Three-index inequalities that P, Q and G leave violated

Example 1: cyclopropenone with its C4–H6 bond stretched to 1.70 Å, in the valence orbitals of 6-31G

Cyclopropenone (C₃H₂O, SMILES O=C1C=C1, with its heavy atoms numbered from the left), with its C4–H6 bond stretched from 1.07 to 1.70 Å. Its nuclei are fixed at these points, in Å:
O 0 1.538 0
C2 −0.014 0.348 0
C3 −0.704 −0.905 0
C4 0.645 −0.922 0
H5 −1.584 −1.51 0
H6 2.022 −1.919 0
We keep 20 electrons in 18 localized RHF/6-31G valence orbitals, freeze 8 core electrons and leave out everything beyond the span of the intrinsic atomic orbitals (built on a minimal ANO-RCC basis). Filled in Hartree–Fock: 1 = sp(O), 2 = p(O), 3 = σ(O–C2), 4 = πz(O–C2), 5 = σ(C2–C3), 6 = πz(C2–C3–C4), 7 = σ(C2–C4), 8 = σ(C3–C4), 9 = σ(C3–H5), 10 = σ(C4–H6). Empty: 11 = σ*(O–C2), 12 = πz*(O–C2), 13 = σ*(C2–C3), 14 = σ*(C2–C4), 15 = πz*(C3–C4), 16 = σ*(C3–C4), 17 = σ*(C3–H5), 18 = σ*(C4–H6).

H is the Hamiltonian in these orbitals, defined by its integrals rounded to doubles, and E₀ is its lowest singlet energy, in this finite basis and not the continuum. Energies are in millihartree, measured from the Hartree–Fock energy, rounded to −189.31807 hartree. Hartree–Fock means the solution that our iterations reach, which need not be the lowest. Bounds are proved, rounding errors included, and other numbers are only computed. The bounds are rounded outwards, and the windows between them come from the printed numbers. A solve can stop short of its optimum, usually by under 0.1 millihartree, so two solves of the same program can differ slightly.

A lower bound L comes from a semidefinite program that writes H − L as a sum of squares, plus terms that vanish at this electron number and spin. The P, Q and G conditions supply the squares O†O in which O is a sum of terms a_p a_q (P), of terms a†_p a†_q (Q), or of terms a†_p a_q and a constant (G). The T2′ condition supplies (C + u)†(C + u) + (C + v)(C + v)†, whose three-body parts cancel. Here C is a sum of cubic terms a†_p a_q a_r, and u and v are sums of single annihilators. The T1 condition supplies C†C + CC† with C a sum of terms a_p a_q a_r. For a singlet, T1 and T2′ each split by the spin of C, into a doublet and a quartet part. The quartet part of T2′ has no u or v, so it is plain T2. The dual program minimizes the energy over one- and two-electron density matrices that give the vanishing terms a zero mean and no allowed square a negative one. No real state need have these relaxed density matrices. A square's mean is a quadratic form in its coefficients, so each condition says that this form's matrix has no negative eigenvalue. To write it, we normal-order the terms with respect to Hartree–Fock, and count distinct products of spin-orbital operators as orthonormal.

An upper bound comes from a trial state, for which we try two or more choices of orbitals and starting point, suggested by a rough solve with the whole T2′ doublet, and keep the most promising. Apart from the bound, we compute the state's second-order perturbation correction, from a random sample of its terms if there are too many to sum.

A selected-CI trial state of about 1 million determinants in localized orbitals gives E₀ ≤ −279.1, and second-order perturbation theory would lower its energy by 0.66. P, Q and G give E₀ ≥ −381.4, so the window between the bounds is 102.3 wide.

We show by hand that no state has the relaxed density matrices of P, Q and G. Any C that is cubic in creators and annihilators has {C†, C} = C†C + CC† ≥ 0, and this anticommutator is at most a two-electron operator. To find short C that violate it, we take the terms that weigh most in the lowest eigenvectors of the T1 and T2 matrices, up to 900 for each spin and symmetry, and run a beam search over sums of up to four of them. Here are a few, picked for both violation and variety, with their coefficients rounded to integers. Spin orbitals are written as an orbital's number and a spin, n is a†a, and means are in thousandths. Everything is real, so ⟨{B†, A}⟩ = ⟨{A†, B}⟩.

Inequality 1 is of type T1, on 4 = πz(O–C2), 6 = πz(C2–C3–C4) and 12 = πz*(O–C2).
Let C = a12↑ a6↑ a4↑.
{C†, C} = 1 − n4↑ − n6↑ − n12↑ + n4↑ n6↑ + n4↑ n12↑ + n6↑ n12↑
operator | trial state | relaxed
n4↑ | 971.2 | 960.2
n6↑ | 961.2 | 950.3
n12↑ | 33.7 | 46.7
n4↑ n6↑ | 933.3 | 926.0
n4↑ n12↑ | 8.8 | 10.9
n6↑ n12↑ | 26.8 | 14.3
At the relaxed density matrices:
⟨{C†, C}⟩ = 1000 − 960.2 − 950.3 − 46.7 + 926.0 + 10.9 + 14.3 = −6.0
That is negative, where the trial state gives 2.8. Imposing T1 on this triple of orbitals, with every choice of spins, raises the lower bound by 0.12.

Inequality 2 is of type T1, on 10 = σ(C4–H6), 15 = πz*(C3–C4) and 18 = σ*(C4–H6).
Let C = a18↑ a15↑ a10↓.
{C†, C} = 1 − n15↑ − n18↑ − n10↓ + n15↑ n18↑ + n10↓ n15↑ + n10↓ n18↑
operator | trial state | relaxed
n15↑ | 37.8 | 62.9
n18↑ | 57.4 | 74.2
n10↓ | 953.1 | 945.6
n15↑ n18↑ | 2.5 | 14.6
n10↓ n15↑ | 33.9 | 41.9
n10↓ n18↑ | 16.1 | 22.7
At the relaxed density matrices:
⟨{C†, C}⟩ = 1000 − 62.9 − 74.2 − 945.6 + 14.6 + 41.9 + 22.7 = −3.5
That is negative, where the trial state gives 4.2. Imposing T1 on this triple of orbitals, with every choice of spins, raises the lower bound by 0.06.

Inequality 3 is of type T2, on 4 = πz(O–C2), 6 = πz(C2–C3–C4), 12 = πz*(O–C2) and 15 = πz*(C3–C4).
Let A = a†15↓ a12↑ a4↑ and B = a†6↓ a15↑ a12↑.
{A†, A} = n15↓ + n4↑ n12↑ − n4↑ n15↓ − n12↑ n15↓
{B†, B} = n6↓ + n12↑ n15↑ − n6↓ n12↑ − n6↓ n15↑
{A†, B} = a†4↑ a†6↓ a15↓ a15↑
operator | trial state | relaxed
n15↓ | 37.84 | 62.94
n4↑ n12↑ | 8.82 | 10.86
n4↑ n15↓ | 34.77 | 50.83
n12↑ n15↓ | 1.74 | 26.06
a†4↑ a†6↓ a15↓ a15↑ | 36.47 | 44.74
n6↓ | 961.19 | 950.28
n12↑ n15↑ | 1.20 | 27.67
n6↓ n12↑ | 30.74 | 22.68
n6↓ n15↑ | 15.18 | 25.93
At the relaxed density matrices:
⟨{A†, A}⟩ = 62.94 + 10.86 − 50.83 − 26.06 = −3.09
⟨{B†, B}⟩ = 950.28 + 27.67 − 22.68 − 25.93 = 929.34
⟨{A†, B}⟩ = 44.74
Take C = 15A − B. Then ⟨{C†, C}⟩ = −225·3.09 + 929.34 − 30·44.74 = −1108.11.
That is negative, where the trial state gives 2106.12. Imposing T2′ on these triples of orbitals, with every choice of spins and any u and v, raises the lower bound by 0.05.

Inequality 4 is of type T2, on 6 = πz(C2–C3–C4), 10 = σ(C4–H6), 15 = πz*(C3–C4) and 18 = σ*(C4–H6).
Let A = a†6↑ a18↑ a10↑, B = a†6↓ a18↓ a10↑ and D = a†15↓ a18↓ a18↑.
{A†, A} = n6↑ − n6↑ n10↑ − n6↑ n18↑ + n10↑ n18↑
{B†, B} = n6↓ − n6↓ n10↑ + n10↑ n18↓ − n6↓ n18↓
{D†, D} = n15↓ − n15↓ n18↑ + n18↑ n18↓ − n15↓ n18↓
{A†, B} = a†18↑ a†6↓ a18↓ a6↑
{A†, D} = −a†10↑ a†15↓ a18↓ a6↑
{B†, D} = −a†10↑ a†15↓ a6↓ a18↑
operator | trial state | relaxed
n6↑ | 961.19 | 950.28
n6↑ n10↑ | 916.30 | 908.82
n6↑ n18↑ | 53.43 | 62.05
n10↑ n18↑ | 14.67 | 21.59
a†18↑ a†6↓ a18↓ a6↑ | −0.43 | −2.24
a†10↑ a†15↓ a18↓ a6↑ | 9.84 | 16.20
n6↓ | 961.19 | 950.28
n6↓ n10↑ | 918.55 | 911.57
n10↑ n18↓ | 16.09 | 22.73
n6↓ n18↓ | 53.43 | 62.05
a†10↑ a†15↓ a6↓ a18↑ | −0.74 | 1.05
n15↓ | 37.84 | 62.94
n15↓ n18↑ | 5.30 | 19.68
n18↑ n18↓ | 46.07 | 55.83
n15↓ n18↓ | 2.54 | 14.61
At the relaxed density matrices:
⟨{A†, A}⟩ = 950.28 − 908.82 − 62.05 + 21.59 = 1.00
⟨{B†, B}⟩ = 950.28 − 911.57 + 22.73 − 62.05 = −0.61
⟨{D†, D}⟩ = 62.94 − 19.68 + 55.83 − 14.61 = 84.48
⟨{A†, B}⟩ = −2.24
⟨{A†, D}⟩ = −16.20
⟨{B†, D}⟩ = −1.05
Take C = 4A + 3B + D. Then ⟨{C†, C}⟩ = 16·1.00 − 9·0.61 + 84.48 − 24·2.24 − 8·16.20 − 6·1.05 = −94.67.
That is negative, where the trial state gives 137.25. Imposing T2′ on these triples of orbitals, with every choice of spins and any u and v, raises the lower bound by 0.03.

Inequality 5 is of type T1, on 4 = πz(O–C2), 6 = πz(C2–C3–C4), 12 = πz*(O–C2) and 15 = πz*(C3–C4).
Let A = a12↑ a6↑ a4↓, B = a6↑ a4↑ a12↓ and D = a15↑ a12↑ a15↓.
{A†, A} = 1 − n6↑ − n12↑ − n4↓ + n6↑ n12↑ + n4↓ n6↑ + n4↓ n12↑
{B†, B} = 1 − n4↑ − n6↑ − n12↓ + n4↑ n6↑ + n4↑ n12↓ + n6↑ n12↓
{D†, D} = 1 − n12↑ − n15↑ − n15↓ + n12↑ n15↑ + n12↑ n15↓ + n15↑ n15↓
{A†, B} = −a†12↑ a†4↓ a12↓ a4↑
{A†, D} = −a†6↑ a†4↓ a15↓ a15↑
{B†, D} = 0
operator | trial state | relaxed
n6↑ | 961.19 | 950.28
n12↑ | 33.69 | 46.69
n4↓ | 971.18 | 960.21
n6↑ n12↑ | 26.78 | 14.27
n4↓ n6↑ | 935.10 | 923.71
n4↓ n12↑ | 18.80 | 23.41
a†12↑ a†4↓ a12↓ a4↑ | 9.98 | 12.55
a†6↑ a†4↓ a15↓ a15↑ | 36.47 | 44.74
n4↑ | 971.18 | 960.21
n12↓ | 33.69 | 46.69
n4↑ n6↑ | 933.30 | 925.96
n4↑ n12↓ | 18.80 | 23.41
n6↑ n12↓ | 30.74 | 22.68
n15↑ | 37.84 | 62.94
n15↓ | 37.84 | 62.94
n12↑ n15↑ | 1.20 | 27.67
n12↑ n15↓ | 1.74 | 26.06
n15↑ n15↓ | 23.93 | 41.20
At the relaxed density matrices:
⟨{A†, A}⟩ = 1000 − 950.28 − 46.69 − 960.21 + 14.27 + 923.71 + 23.41 = 4.21
⟨{B†, B}⟩ = 1000 − 960.21 − 950.28 − 46.69 + 925.96 + 23.41 + 22.68 = 14.87
⟨{D†, D}⟩ = 1000 − 46.69 − 62.94 − 62.94 + 27.67 + 26.06 + 41.20 = 922.36
⟨{A†, B}⟩ = −12.55
⟨{A†, D}⟩ = −44.74
Take C = 15A + 9B + D. Then ⟨{C†, C}⟩ = 225·4.21 + 81·14.87 + 922.36 − 270·12.55 − 30·44.74 = −1656.62.
That is negative, where the trial state gives 1777.48. Imposing T1 on these triples of orbitals, with every choice of spins, raises the lower bound by 0.13.

Inequality 6 is of type T1, on 2 = p(O), 5 = σ(C2–C3), 7 = σ(C2–C4), 13 = σ*(C2–C3) and 14 = σ*(C2–C4).
Let A = a13↑ a5↑ a2↑, B = a14↑ a7↑ a2↑, D = a14↑ a5↑ a2↑ and F = a13↑ a7↑ a2↑.
{A†, A} = 1 − n2↑ − n5↑ − n13↑ + n2↑ n5↑ + n2↑ n13↑ + n5↑ n13↑
{B†, B} = 1 − n2↑ − n7↑ − n14↑ + n2↑ n7↑ + n2↑ n14↑ + n7↑ n14↑
{D†, D} = 1 − n2↑ − n5↑ − n14↑ + n2↑ n5↑ + n2↑ n14↑ + n5↑ n14↑
{F†, F} = 1 − n2↑ − n7↑ − n13↑ + n2↑ n7↑ + n2↑ n13↑ + n7↑ n13↑
{A†, B} = a†5↑ a†13↑ a14↑ a7↑
{A†, D} = −a†13↑ a14↑ + n2↑ a†13↑ a14↑ + n5↑ a†13↑ a14↑
{A†, F} = −a†5↑ a7↑ + n2↑ a†5↑ a7↑ + n13↑ a†5↑ a7↑
{B†, D} = −a†7↑ a5↑ + n2↑ a†7↑ a5↑ + n14↑ a†7↑ a5↑
{B†, F} = −a†14↑ a13↑ + n2↑ a†14↑ a13↑ + n7↑ a†14↑ a13↑
{D†, F} = a†5↑ a†14↑ a13↑ a7↑
operator | trial state | relaxed
n2↑ | 987.2 | 970.9
n5↑ | 980.9 | 969.9
n13↑ | 16.9 | 23.9
n2↑ n5↑ | 968.3 | 945.9
n2↑ n13↑ | 13.2 | 14.5
n5↑ n13↑ | 6.1 | 2.7
a†5↑ a†13↑ a14↑ a7↑ | −0.1 | −0.2
a†13↑ a14↑ | −2.8 | −2.9
n2↑ a†13↑ a14↑ | 0.3 | 3.4
n5↑ a†13↑ a14↑ | −2.8 | −1.8
a†5↑ a7↑ | 5.8 | 9.8
n2↑ a†5↑ a7↑ | 5.8 | 9.2
n13↑ a†5↑ a7↑ | 1.1 | 2.1
n7↑ | 982.5 | 972.2
n14↑ | 18.5 | 25.2
n2↑ n7↑ | 970.0 | 949.3
n2↑ n14↑ | 14.2 | 15.4
n7↑ n14↑ | 7.0 | 3.6
a†7↑ a5↑ | 5.8 | 9.8
n2↑ a†7↑ a5↑ | 5.8 | 9.2
n14↑ a†7↑ a5↑ | 1.2 | 1.9
a†14↑ a13↑ | −2.8 | −2.9
n2↑ a†14↑ a13↑ | 0.3 | 3.4
n7↑ a†14↑ a13↑ | −2.6 | −1.8
n5↑ n14↑ | 17.4 | 19.0
a†5↑ a†14↑ a13↑ a7↑ | −3.5 | −7.0
n7↑ n13↑ | 15.9 | 17.3
At the relaxed density matrices:
⟨{A†, A}⟩ = 1000 − 970.9 − 969.9 − 23.9 + 945.9 + 14.5 + 2.7 = −1.6
⟨{B†, B}⟩ = 1000 − 970.9 − 972.2 − 25.2 + 949.3 + 15.4 + 3.6 = 0.0
⟨{D†, D}⟩ = 1000 − 970.9 − 969.9 − 25.2 + 945.9 + 15.4 + 19.0 = 14.3
⟨{F†, F}⟩ = 1000 − 970.9 − 972.2 − 23.9 + 949.3 + 14.5 + 17.3 = 14.1
⟨{A†, B}⟩ = −0.2
⟨{A†, D}⟩ = 2.9 + 3.4 − 1.8 = 4.5
⟨{A†, F}⟩ = −9.8 + 9.2 + 2.1 = 1.5
⟨{B†, D}⟩ = −9.8 + 9.2 + 1.9 = 1.3
⟨{B†, F}⟩ = 2.9 + 3.4 − 1.8 = 4.5
⟨{D†, F}⟩ = −7.0
Take C = 2A + B − D − F. Then ⟨{C†, C}⟩ = −4·1.6 + 0.0 + 14.3 + 14.1 − 4·0.2 − 4·4.5 − 4·1.5 − 2·1.3 − 2·4.5 − 2·7.0 = −28.4.
That is negative, where the trial state gives 22.8. Imposing T1 on these triples of orbitals, with every choice of spins, raises the lower bound by 0.18.

Now we try longer operators. For each condition below we find the lowest eigenvector of its whole matrix at the relaxed density matrices of P, Q and G. We rank its cubic terms by their squared coefficient times their diagonal element's height above that eigenvalue. We take the highest, with every choice of spins on the same orbitals, and impose the condition on those alone, with any u and v for T2′. The eigenvalues are those of that smaller matrix, in thousandths. A negative eigenvalue is a violation, and any above −0.05 is shown as 0.

T1 doublet:
cubic terms | lowest eigenvalue | fifth | E₀ ≥ | gain
16 | −10.3 | 0 | −381.1 | 0.3
49 | −19.0 | −6.6 | −379.9 | 1.5
147 | −24.7 | −10.8 | −377.1 | 4.3
415 | −27.0 | −14.0 | −369.8 | 11.6
1938 (all) | −27.4 | −20.0 | −338.5 | 42.9

T1 quartet:
cubic terms | lowest eigenvalue | fifth | E₀ ≥ | gain
10 | −7.5 | 0 | −381.1 | 0.3
30 | −9.1 | 0 | −380.9 | 0.5
100 | −10.2 | −2.4 | −380.0 | 1.4
816 (all) | −10.6 | −8.6 | −365.6 | 15.8

T2 quartet:
cubic terms | lowest eigenvalue | fifth | E₀ ≥ | gain
10 | −9.7 | 0 | −381.2 | 0.2
30 | −13.2 | 0 | −381.1 | 0.3
100 | −17.2 | −1.1 | −380.4 | 1.0
300 | −20.8 | −7.5 | −377.6 | 3.8
2754 (all) | −22.1 | −17.2 | −340.2 | 41.2

T2′ doublet:
cubic terms | lowest eigenvalue | fifth | E₀ ≥ | gain
16 | −7.1 | 0 | −381.3 | 0.1
41 | −19.9 | 0 | −380.0 | 1.4
150 | −39.5 | −4.3 | −377.1 | 4.3
463 | −52.0 | −19.8 | −369.1 | 12.3
1388 | −57.6 | −32.3 | −345.5 | 35.9
5832 (all) | −58.3 | −50.6 | −284.1 | 97.3

Example 2: cyclobutanone, in the valence orbitals of 6-31G

The definitions and methods carry over from above, with every symbol now referring to this example.

Cyclobutanone (C₄H₆O, SMILES O=C1CCC1, with its heavy atoms numbered from the left). Its nuclei are fixed at these points, in Å:
O 0 0 −1.866
C2 0 0 −0.67
C3 0 −1.091 0.379
C4 0 0 1.466
C5 0 1.091 0.379
H6 0.882 −1.728 0.349
H7 −0.882 −1.728 0.349
H8 −0.885 0 2.098
H9 0.885 0 2.098
H10 −0.882 1.728 0.349
H11 0.882 1.728 0.349
We keep 28 electrons in 26 localized RHF/6-31G valence orbitals, freeze 10 core electrons and leave out everything beyond the span of the intrinsic atomic orbitals (built on a minimal ANO-RCC basis). Filled in Hartree–Fock: 1 = sp(O), 2 = py(O), 3 = σ(O–C2), 4 = πx(O–C2), 5 = σ(C2–C3), 6 = σ(C2–C5), 7 = σ(C3–C4), 8 = σ(C3–H6), 9 = σ(C3–H7), 10 = σ(C4–C5), 11 = σ(C4–H8), 12 = σ(C4–H9), 13 = σ(C5–H10), 14 = σ(C5–H11). Empty: 15 = σ*(O–C2), 16 = πx*(O–C2), 17 = σ*(C2–C3), 18 = σ*(C2–C5), 19 = σ*(C3–C4), 20 = σ*(C3–H6), 21 = σ*(C3–H7), 22 = σ*(C4–C5), 23 = σ*(C4–H8), 24 = σ*(C4–H9), 25 = σ*(C5–H10), 26 = σ*(C5–H11).

Energies are in millihartree, measured from the Hartree–Fock energy, rounded to −229.69117 hartree.

A selected-CI trial state of about 2 million determinants in localized orbitals gives E₀ ≤ −313.3, and second-order perturbation theory would lower its energy by 1.6. P, Q and G give E₀ ≥ −438.0, so the window between the bounds is 124.7 wide.

Inequality 1 is of type T1, on 2 = py(O), 5 = σ(C2–C3) and 17 = σ*(C2–C3).
Let C = a17↑ a5↑ a2↑.
{C†, C} = 1 − n2↑ − n5↑ − n17↑ + n2↑ n5↑ + n2↑ n17↑ + n5↑ n17↑
operator | trial state | relaxed
n2↑ | 993.98 | 982.51
n5↑ | 986.72 | 979.03
n17↑ | 15.38 | 21.77
n2↑ n5↑ | 980.78 | 966.83
n2↑ n17↑ | 12.70 | 13.46
n5↑ n17↑ | 5.14 | 2.65
At the relaxed density matrices:
⟨{C†, C}⟩ = 1000 − 982.51 − 979.03 − 21.77 + 966.83 + 13.46 + 2.65 = −0.37
That is negative, where the trial state gives 2.54. Imposing T1 on this triple of orbitals, with every choice of spins, raises the lower bound by less than 0.01.

Inequality 2 is of type T1, on 2 = py(O), 6 = σ(C2–C5), 17 = σ*(C2–C3) and 18 = σ*(C2–C5).
Let A = a18↑ a6↑ a2↑ and B = a17↑ a6↑ a2↑.
{A†, A} = 1 − n2↑ − n6↑ − n18↑ + n2↑ n6↑ + n2↑ n18↑ + n6↑ n18↑
{B†, B} = 1 − n2↑ − n6↑ − n17↑ + n2↑ n6↑ + n2↑ n17↑ + n6↑ n17↑
{A†, B} = −a†18↑ a17↑ + n2↑ a†18↑ a17↑ + n6↑ a†18↑ a17↑
operator | trial state | relaxed
n2↑ | 994.0 | 982.5
n6↑ | 986.7 | 979.0
n18↑ | 15.4 | 21.8
n2↑ n6↑ | 980.8 | 966.8
n2↑ n18↑ | 12.7 | 13.5
n6↑ n18↑ | 5.1 | 2.7
a†18↑ a17↑ | −1.0 | −0.2
n2↑ a†18↑ a17↑ | 1.1 | 4.7
n6↑ a†18↑ a17↑ | −1.3 | −1.0
n17↑ | 15.4 | 21.8
n2↑ n17↑ | 12.7 | 13.5
n6↑ n17↑ | 14.5 | 14.0
At the relaxed density matrices:
⟨{A†, A}⟩ = 1000 − 982.5 − 979.0 − 21.8 + 966.8 + 13.5 + 2.7 = −0.3
⟨{B†, B}⟩ = 1000 − 982.5 − 979.0 − 21.8 + 966.8 + 13.5 + 14.0 = 11.0
⟨{A†, B}⟩ = 0.2 + 4.7 − 1.0 = 3.9
Take C = 3A − B. Then ⟨{C†, C}⟩ = −9·0.3 + 11.0 − 6·3.9 = −15.1.
That is negative, where the trial state gives 29.6. Imposing T1 on these triples of orbitals, with every choice of spins, raises the lower bound by 0.06.

Inequality 3 is of type T2, on 4 = πx(O–C2), 6 = σ(C2–C5), 16 = πx*(O–C2) and 18 = σ*(C2–C5).
Let A = a†6↓ a18↑ a6↑ and B = a†4↓ a16↑ a6↑.
{A†, A} = n6↓ + n6↑ n18↑ − n6↑ n6↓ − n6↓ n18↑
{B†, B} = n4↓ + n6↑ n16↑ − n4↓ n6↑ − n4↓ n16↑
{A†, B} = −a†18↑ a†4↓ a6↓ a16↑
operator | trial state | relaxed
n6↓ | 986.72 | 979.03
n6↑ n18↑ | 5.14 | 2.65
n6↑ n6↓ | 980.69 | 973.94
n6↓ n18↑ | 7.62 | 6.61
a†18↑ a†4↓ a6↓ a16↑ | 4.04 | 7.46
n4↓ | 965.08 | 956.86
n6↑ n16↑ | 35.65 | 46.90
n4↓ n6↑ | 952.92 | 943.14
n4↓ n16↑ | 12.65 | 24.51
At the relaxed density matrices:
⟨{A†, A}⟩ = 979.03 + 2.65 − 973.94 − 6.61 = 1.13
⟨{B†, B}⟩ = 956.86 + 46.90 − 943.14 − 24.51 = 36.11
⟨{A†, B}⟩ = −7.46
Take C = 5A + B. Then ⟨{C†, C}⟩ = 25·1.13 + 36.11 − 10·7.46 = −10.24.
That is negative, where the trial state gives 83.51. Imposing T2′ on these triples of orbitals, with every choice of spins and any u and v, raises the lower bound by less than 0.01.

Inequality 4 is of type T1, on 7 = σ(C3–C4), 11 = σ(C4–H8), 12 = σ(C4–H9), 22 = σ*(C4–C5), 23 = σ*(C4–H8) and 24 = σ*(C4–H9).
Let A = a23↑ a11↑ a7↓, B = a24↑ a12↑ a7↓ and D = a24↑ a23↑ a22↓.
{A†, A} = 1 − n11↑ − n23↑ − n7↓ + n11↑ n23↑ + n7↓ n11↑ + n7↓ n23↑
{B†, B} = 1 − n12↑ − n24↑ − n7↓ + n12↑ n24↑ + n7↓ n12↑ + n7↓ n24↑
{D†, D} = 1 − n23↑ − n24↑ − n22↓ + n23↑ n24↑ + n22↓ n23↑ + n22↓ n24↑
{A†, B} = a†11↑ a†23↑ a24↑ a12↑
{A†, D} = −a†11↑ a†7↓ a22↓ a24↑
{B†, D} = a†12↑ a†7↓ a22↓ a23↑
operator | trial state | relaxed
n11↑ | 988.71 | 983.81
n23↑ | 11.12 | 16.11
n7↓ | 985.77 | 979.00
n11↑ n23↑ | 1.30 | 0.72
n7↓ n11↑ | 975.32 | 970.43
n7↓ n23↑ | 10.41 | 8.29
a†11↑ a†23↑ a24↑ a12↑ | −0.25 | −0.17
a†11↑ a†7↓ a22↓ a24↑ | 4.88 | 30.20
n12↑ | 988.71 | 983.81
n24↑ | 11.12 | 16.11
n12↑ n24↑ | 1.30 | 0.72
n7↓ n12↑ | 975.32 | 970.43
n7↓ n24↑ | 10.41 | 8.29
a†12↑ a†7↓ a22↓ a23↑ | 4.88 | 30.20
n22↓ | 14.44 | 21.38
n23↑ n24↑ | 0.17 | 6.59
n22↓ n23↑ | 0.81 | 8.29
n22↓ n24↑ | 0.81 | 8.29
At the relaxed density matrices:
⟨{A†, A}⟩ = 1000 − 983.81 − 16.11 − 979.00 + 0.72 + 970.43 + 8.29 = 0.52
⟨{B†, B}⟩ = 1000 − 983.81 − 16.11 − 979.00 + 0.72 + 970.43 + 8.29 = 0.52
⟨{D†, D}⟩ = 1000 − 16.11 − 16.11 − 21.38 + 6.59 + 8.29 + 8.29 = 969.57
⟨{A†, B}⟩ = −0.17
⟨{A†, D}⟩ = −30.20
⟨{B†, D}⟩ = 30.20
Take C = 15A − 15B + D. Then ⟨{C†, C}⟩ = 225·0.52 + 225·0.52 + 969.57 + 450·0.17 − 30·30.20 − 30·30.20 = −531.93.
That is negative, where the trial state gives 1428.31. Imposing T1 on these triples of orbitals, with every choice of spins, raises the lower bound by 0.25.

Inequality 5 is of type T2, on 4 = πx(O–C2), 5 = σ(C2–C3), 7 = σ(C3–C4), 16 = πx*(O–C2), 17 = σ*(C2–C3) and 19 = σ*(C3–C4).
Let A = a†5↓ a17↑ a5↑, B = a†7↓ a19↑ a5↑ and D = a†4↓ a16↑ a5↑.
{A†, A} = n5↓ + n5↑ n17↑ − n5↑ n5↓ − n5↓ n17↑
{B†, B} = n7↓ + n5↑ n19↑ − n5↑ n7↓ − n7↓ n19↑
{D†, D} = n4↓ + n5↑ n16↑ − n4↓ n5↑ − n4↓ n16↑
{A†, B} = −a†17↑ a†7↓ a5↓ a19↑
{A†, D} = −a†17↑ a†4↓ a5↓ a16↑
{B†, D} = −a†19↑ a†4↓ a7↓ a16↑
operator | trial state | relaxed
n5↓ | 986.72 | 979.03
n5↑ n17↑ | 5.14 | 2.65
n5↑ n5↓ | 980.69 | 973.94
n5↓ n17↑ | 7.62 | 6.61
a†17↑ a†7↓ a5↓ a19↑ | 2.50 | 4.38
a†17↑ a†4↓ a5↓ a16↑ | 4.04 | 7.46
n7↓ | 985.77 | 979.00
n5↑ n19↑ | 13.67 | 12.55
n5↑ n7↓ | 973.57 | 966.74
n7↓ n19↑ | 5.51 | 6.20
a†19↑ a†4↓ a7↓ a16↑ | −0.51 | 1.51
n4↓ | 965.08 | 956.86
n5↑ n16↑ | 35.65 | 46.90
n4↓ n5↑ | 952.92 | 943.14
n4↓ n16↑ | 12.65 | 24.51
At the relaxed density matrices:
⟨{A†, A}⟩ = 979.03 + 2.65 − 973.94 − 6.61 = 1.13
⟨{B†, B}⟩ = 979.00 + 12.55 − 966.74 − 6.20 = 18.61
⟨{D†, D}⟩ = 956.86 + 46.90 − 943.14 − 24.51 = 36.11
⟨{A†, B}⟩ = −4.38
⟨{A†, D}⟩ = −7.46
⟨{B†, D}⟩ = −1.51
Take C = 4A + B + D. Then ⟨{C†, C}⟩ = 16·1.13 + 18.61 + 36.11 − 8·4.38 − 8·7.46 − 2·1.51 = −24.94.
That is negative, where the trial state gives 61.02. Imposing T2′ on these triples of orbitals, with every choice of spins and any u and v, raises the lower bound by 0.06.

Inequality 6 is of type T1, on 10 = σ(C4–C5), 11 = σ(C4–H8), 12 = σ(C4–H9), 19 = σ*(C3–C4), 23 = σ*(C4–H8) and 24 = σ*(C4–H9).
Let A = a23↑ a11↑ a10↓, B = a24↑ a10↑ a12↓ and D = a24↑ a23↑ a19↓.
{A†, A} = 1 − n11↑ − n23↑ − n10↓ + n11↑ n23↑ + n10↓ n11↑ + n10↓ n23↑
{B†, B} = 1 − n10↑ − n24↑ − n12↓ + n10↑ n24↑ + n10↑ n12↓ + n12↓ n24↑
{D†, D} = 1 − n23↑ − n24↑ − n19↓ + n23↑ n24↑ + n19↓ n23↑ + n19↓ n24↑
{A†, B} = 0
{A†, D} = −a†11↑ a†10↓ a19↓ a24↑
{B†, D} = a†10↑ a†12↓ a19↓ a23↑
operator | trial state | relaxed
n11↑ | 988.71 | 983.81
n23↑ | 11.12 | 16.11
n10↓ | 985.77 | 979.00
n11↑ n23↑ | 1.30 | 0.72
n10↓ n11↑ | 975.32 | 970.43
n10↓ n23↑ | 10.41 | 8.29
a†11↑ a†10↓ a19↓ a24↑ | −4.88 | −30.20
n10↑ | 985.77 | 979.00
n24↑ | 11.12 | 16.11
n12↓ | 988.71 | 983.81
n10↑ n24↑ | 10.53 | 8.75
n10↑ n12↓ | 975.32 | 970.43
n12↓ n24↑ | 2.29 | 1.57
a†10↑ a†12↓ a19↓ a23↑ | −4.87 | −30.06
n19↓ | 14.44 | 21.38
n23↑ n24↑ | 0.17 | 6.59
n19↓ n23↑ | 0.81 | 8.29
n19↓ n24↑ | 0.81 | 8.29
At the relaxed density matrices:
⟨{A†, A}⟩ = 1000 − 983.81 − 16.11 − 979.00 + 0.72 + 970.43 + 8.29 = 0.52
⟨{B†, B}⟩ = 1000 − 979.00 − 16.11 − 983.81 + 8.75 + 970.43 + 1.57 = 1.83
⟨{D†, D}⟩ = 1000 − 16.11 − 16.11 − 21.38 + 6.59 + 8.29 + 8.29 = 969.57
⟨{A†, D}⟩ = 30.20
⟨{B†, D}⟩ = −30.06
Take C = 20A − 10B − D. Then ⟨{C†, C}⟩ = 400·0.52 + 100·1.83 + 969.57 − 40·30.20 − 20·30.06 = −448.63.
That is negative, where the trial state gives 1498.51. Imposing T1 on these triples of orbitals, with every choice of spins, raises the lower bound by 0.25.

Now we try longer operators.

T1 quartet:
cubic terms | lowest eigenvalue | fifth | E₀ ≥ | gain
10 | −4.0 | 0 | −437.8 | 0.2
30 | −5.3 | 0 | −437.5 | 0.5
100 | −6.3 | 0 | −437.2 | 0.8
300 | −6.8 | −1.9 | −436.5 | 1.5
1000 | −7.3 | −4.7 | −432.2 | 5.8
2600 (all) | −7.3 | −6.5 | −418.8 | 19.2

T2′ doublet:
cubic terms | lowest eigenvalue | fifth | E₀ ≥ | gain
14 | 0 | 0 | −438.0 | 0.0
54 | −11.3 | 0 | −435.2 | 2.8
188 | −24.8 | −6.9 | −426.1 | 11.9
492 | −34.4 | −13.4 | −410.6 | 27.4
1568 | −43.4 | −21.3 | −387.5 | 50.5
4656 | −49.3 | −30.0 | −363.0 | 75.0
17576 (all) | −51.7 | −45.4 | −318.3 | 119.7